Exactly solvable pieces for the SU(3) Heisenberg model on the triangular kagome lattice, J = (1, 1/2)

SU(3) spins, each with three colours, sit on the infinite triangular kagome lattice (a kagome lattice with a small triangle set into each triangle). Its 2D cell has nine sites (A1 to A3, B1 to B6), and B5(0,−1) is B5 shifted by (0,−1) cells. Each cell's 18 bonds form two symmetry classes:
class 1, J₁ = 1: A1–B1, A1–B3, A1–B5(0,−1), A1–B6(0,−1), A2–B1, A2–B2, A2–B4, A2–B5, A3–B2, A3–B3, A3–B4(−1,0), A3–B6(−1,0) (making a connected net)
class 2, J₂ = 1/2: B1–B2, B1–B3, B2–B3, B4–B5, B4–B6, B5–B6 (making triangles)
H = Σ J Pᵢⱼ counts each bond once, and Pᵢⱼ swaps two sites' colours. Bound the ground-state energy per site, e.

Decimal bounds are rounded outwards (lower ones down, upper ones up). Gaps and percentages come from the printed numbers.

Let pₖ be the mean of ⟨P⟩ over class k. The classes have 4/3 and 2/3 bonds per site, so e = (4/3)p₁ + (1/3)p₂. An operator inequality on a small piece, averaged over its symmetry copies, constrains p₁ and p₂ in any state. Minimizing e under such constraints gives a lower bound. A piece's sites are numbered as listed. The sum C of all swaps within a set equals Σ (column − row) over the boxes of its Young diagram, which has at most three rows, and subsets' diagrams combine by the Littlewood–Richardson rule. Diagrams are given by row lengths, in the order of the C terms.

Single bonds allow −1 ≤ p₁, p₂ ≤ 1, so e ≥ −5/3, with the optimum p = (−1, −1).

Stars.
(a) On the four-arm star {A1, B1, B3, B5(0,−1), B6(0,−1)}, P₁₂+P₁₃+P₁₄+P₁₅ = C(1…5) − C(2…5) has minimum −2, at [2,2,1] [2,2] (C = −2, 0) and [3,1,1] [3,1] (C = 0, 2), and next −1, at [4,1] [4] (C = 5, 6). Its four bonds of class 1 give 4p₁ ≥ −2, which the last optimum's −4 violates.
(b) The four-arm star {B1, A1, A2, B2, B3} has the levels of (a). Its bonds 1–2, 1–3 (class 1) and 1–4, 1–5 (class 2) give 2p₁ + 2p₂ ≥ −2, which the last optimum's −4 violates.
By (a) and (b), e = (1/4)(4p₁) + (1/6)(2p₁ + 2p₂) ≥ −1/2 − 1/3 = −5/6, now at p = (−1/2, −1/2).

Simplices gain nothing, as p = (−1/2, −1/2) still satisfies both inequalities kept for these pieces: 2p₁ + p₂ ≥ −3, from equal weights on the triangle {A2, B1, B2}; and 3p₂ ≥ −3, from equal weights on the triangle {B1, B2, B3}.

Complete multipartite pieces.
(c) On the square {A1, B2, B1, B3} (opposite corners first), P₁₃+P₁₄+P₂₃+P₂₄ = C(1…4) − C(3,4) − C(1,2) has minimum −2, at [2,1,1] [2] [1,1] (C = −2, 1, −1) and [2,2] [2] [2] (C = 0, 1, 1), up to swapping like groups of sites, and next 0, for example at [2,1,1] [1,1] [1,1] (C = −2, −1, −1). Its bonds 1–3, 1–4 (class 1) and 2–3, 2–4 (class 2) give 2p₁ + 2p₂ ≥ −2, which the last optimum's −2 just meets.
They gain nothing, as p = (−1/2, −1/2) still satisfies the one inequality kept for these pieces.

Pieces with weighted inner bonds gain nothing, as p = (−1/2, −1/2) still satisfies all 14 inequalities kept for these pieces, which aren't listed here.

Trial states give upper bounds.
A group of n sites, antisymmetrized in n colours, has P = −1 inside. Between groups of n and m sites with s colours in common, ⟨P⟩ = s/(nm).
Colour {A1, B1, B3} with 1,2,3, {A2, B4, B5} with 1,2,3 and {A3, B2, B6(−1,0)} with 1,2,3, and repeat in every cell. Then p₁ = (6 × (−1) + 6 × 1/3)/12 = −1/3 and p₂ = (2 × (−1) + 4 × 1/3)/6 = −1/9, so e ≤ −13/27 < −0.4814.
Random colours have e = 5/9, and the trial state gains 28/27 on that.

Each row keeps the pieces above it, except in the last column. Gaps run from the exact fractions above to the −13/27 of the trial state, relative to that gain.
pieces added | inequalities kept for these pieces (the strongest for each left side) | e ≥ | gap | e ≥ from these and single bonds
single bonds | 4 | −1.6667 | 114% | −1.6667
stars | 5 | −0.8334 | 34% | −0.8334
simplices | 2 | −0.8334 | 34% | −1.6667
complete multipartite pieces | 1 | −0.8334 | 34% | −1.3334
pieces with weighted inner bonds | 14 | −0.8334 | 34% | −1.2223
The last column also rests on:
  4p₁ − p₂ ≥ −3, from weights 2 (1–2, 1–3) and −1 (2–3) on the triangle {A1, B1, B3}
  4p₁ + 5p₂ ≥ −5, from weights 3 (2–3, 2–4) and 1 (1–2, 1–3, 1–4) on the braced square {B1, B3, A1, B2}
  for complete multipartite pieces, e = p₁ + (1/6)(2p₁ + 2p₂) ≥ −1 − 1/3 = −4/3
  for pieces with weighted inner bonds, e = (2/9)(4p₁ − p₂) + (1/9)(4p₁ + 5p₂) ≥ −2/3 − 5/9 = −11/9
Of the inequalities kept in all rows together, 15 aren't printed above, as no bound in the table needs them.

So −0.8334 ≤ e ≤ −0.4814. The trial state leaves slack 2/3 in (a) and 10/9 in (b). Multiplied by 1/4 and 1/6, that is 47% and 53% of the gap of 19/54. With e ≤ −13/27, single bonds and the lettered inequalities force −0.500 ≤ p₁ ≤ −0.148; −0.852 ≤ p₂ ≤ 0.556. Separable pairs have p₁ ≥ 0, so there are entangled bonds in class 1.

With unweighted pieces alone, the bound depends on the number of colours as follows:
colours | inequalities that decide | e ≥
2 | 4p₁ ≥ −1 (four-arm star); 2p₁ + p₂ ≥ 0 (triangle) | −1/6
3 | 4p₁ ≥ −2 (four-arm star); 2p₁ + 2p₂ ≥ −2 (four-arm star) | −5/6
4 | 4p₁ ≥ −3 (four-arm star); 2p₁ + 2p₂ ≥ −3 (four-arm star) | −5/4
5, 6 or 8 | p₁ ≥ −1 (bond); p₂ ≥ −1 (bond) | −5/3